Sturmian bounds for Li₂H₅¹⁰⁺ as an evenly spaced chain

Nuclei 1–7, of charges 1, 3, 1, 1, 1, 3, 1, are fixed on the z axis at 0, 0.6, 1.2, 1.8, 2.4, 3 and 3.6. An electron in ℝ³, at distances r₁, …, r₇ from them, has H = −½Δ − 1/r₁ − 3/r₂ − 1/r₃ − 1/r₄ − 1/r₅ − 3/r₆ − 1/r₇ in atomic units. We enclose its ground energy E.

Bounds are rounded outwards (lower ones down, upper ones up), and the ratios Mv/v up for E's lower bound and down for its upper one. Gaps and percentages of −E come from the printed bounds.

The point group D∞h makes the sites within {1,7}, {2,6} and {3,5} equivalent. The table gives the distances Rᵢⱼ, the potential of the other charges Zⱼ, and ⟨H⟩ (rounded up) in each nucleus's own 1s orbital. Distances, overlaps and matrices are shown rounded, but used unrounded.
site | to 1 | to 2 | to 3 | to 4 | to 5 | to 6 | to 7 | Σ Zⱼ/Rᵢⱼ | 1s energy
1 | 0 | 0.6 | 1.2 | 1.8 | 2.4 | 3 | 3.6 | 8.08 | −5.94
2 | 0.6 | 0 | 0.6 | 1.2 | 1.8 | 2.4 | 3 | 6.31 | −10.5
3 | 1.2 | 0.6 | 0 | 0.6 | 1.2 | 1.8 | 2.4 | 10.4 | −7.23
4 | 1.8 | 1.2 | 0.6 | 0 | 0.6 | 1.2 | 1.8 | 9.44 | −7.25
Site 2 gives E ≤ −10.5, and merging all 11 units of charge gives E ≥ −60.5.

In the inner product of −½Δ + k²/2, k/rᵢ = Σₙ Pᵢₙ/n, where Pᵢₙ projects on the n² Sturmians of shell n about site i (hydrogen orbitals, all with exponent k). So H ≥ −k²/2 exactly when K = Σ ZᵢPᵢₙ/n is at most k (Birman–Schwinger). Past shell N, replacing 1/n by 1/(N+1) raises K and gives a lower bound on E, while replacing it by 0 gives an upper bound. As Σₙ Pᵢₙ = 1, either leaves a finite matrix.

For N = 1, K ≤ 5.5 + ½Σ ZᵢPᵢ₁, and that sum's nonzero eigenvalues are those of Mᵢⱼ = S(Rᵢⱼ)Zⱼ, with the overlap S(R) = (1+kR)e^(−kR). For a positive v, the top one lies between the least and greatest (Mv)ᵢ/vᵢ (Collatz–Wielandt). At k = 7.1, S(0.6) = 0.074, S(1.2) = 0.0019 and the rest are under 0.0005. Here are M, with its columns summed over equivalent sites, and a v:
M | 1,7 | 2,6 | 3,5 | 4 | v | Mv/v
1 | 1.000 | 0.223 | 0.002 | <0.001 | 1 | 1.225
2 | 0.074 | 3.000 | 0.074 | 0.002 | 1 | 3.151
3 | 0.002 | 0.223 | 1.002 | 0.074 | 1 | 1.302
4 | <0.001 | 0.011 | 0.149 | 1 | 1 | 1.161
So K ≤ 5.5 + 3.151/2 ≤ 7.1, and E ≥ −25.205.
For the upper bound, K ≥ Σ ZᵢPᵢ₁. At k = 3.4, S(0.6) = 0.395, S(1.2) = 0.086, S(1.8) = 0.016, S(2.4) = 0.0026 and the rest are under 0.0005. Here are M, with its columns summed over equivalent sites, and a v:
M | 1,7 | 2,6 | 3,5 | 4 | v | Mv/v
1 | 1.000 | 1.187 | 0.089 | 0.016 | 1 | 3.462
2 | 0.396 | 3.008 | 0.411 | 0.086 | 2 | 3.411
3 | 0.089 | 1.233 | 1.086 | 0.395 | 1 | 3.640
4 | 0.031 | 0.515 | 0.791 | 1 | 0 | –
So K reaches 3.411 ≥ 3.4, and E ≤ −5.78.

More shells, with k tuned, give these bounds in interval arithmetic. Only functions invariant under D∞h are needed, as the ground state is positive.
N | functions | tail 11/(N+1) | lower | upper | gap/(−E) | time
1 | 4 | 11/2 | −24.6 | −5.9 | 173% | 30 ms
2 | 11 | 11/3 | −16.7 | −7.3 | 87% | 20 ms
3 | 22 | 11/4 | −13.9 | −8.3 | 52% | 20 ms
4 | 36 | 11/5 | −12.5 | −8.9 | 33% | 30 ms
6 | 75 | 11/7 | −11.4 | −9.9 | 14% | 30 ms
8 | 128 | 11/9 | −11.07 | −10.41 | 6.1% | 50 ms
12 | 276 | 11/13 | −10.91 | −10.71 | 1.8% | 0.1 s
16 | 480 | 11/17 | −10.871 | −10.789 | 0.76% | 0.2 s
20 | 740 | 11/21 | −10.858 | −10.813 | 0.42% | 0.6 s
From N = 12 to 20 the gap falls like N^−2.9. The upper bound passes site 2's −10.5 by N = 12. An uncertified Ritz calculation in 319 Gaussians gives −10.841.

A cut only misprices the weight beyond it. Here, uncertified, are the N = 20 trial state's weights ⟨Pᵢₙ⟩ in percent, the Gaussians' ⟨1/rᵢ⟩ = −∂E/∂Zᵢ, and the same derivative of the N = 2 lower bound.
site | n=1 | 2 | 3 | 4 | 5 | n>5 | ⟨1/rᵢ⟩ | at N=2
1 | 4.8 | 16.5 | 17.9 | 7.3 | 2.9 | 50.6 | 0.880 | 1.96
2 | 38.7 | 8.7 | 3.2 | 2.7 | 5.0 | 41.7 | 1.69 | 3.57
3 | 14.2 | 20.1 | 16.7 | 7.7 | 15.0 | 26.3 | 1.25 | 1.96
4 | 5.9 | 11.4 | 26.0 | 23.3 | 17.4 | 16.0 | 1.03 | 1.81
So ⟨−½Δ⟩ ≈ −10.84 + 2×0.880 + 6×1.69 + 2×1.25 + 1.03 ≈ 4.6. Cutting only some sites from 20 shells to 2 drops the lower bound from −10.86 to −13.24 for {2,6} (22% of −E), −11.77 for {1,7} (8.4%), −11.49 for {3,5} (5.8%) and −11.16 for {4} (2.8%).

Changing the charge of {1,7}, at N = 20:
charge | E
0.25 | [−9.588, −9.555]
0.5 | [−10.000, −9.963]
0.75 | [−10.423, −10.382]
1 | [−10.858, −10.813]
1.25 | [−11.306, −11.258]
1.5 | [−11.769, −11.717]
E is concave in it, with slope −2⟨1/r₁⟩. So the chords from 1 to 0.25 and 1.5 prove 0.81 ≤ ⟨1/r₁⟩ ≤ 0.956.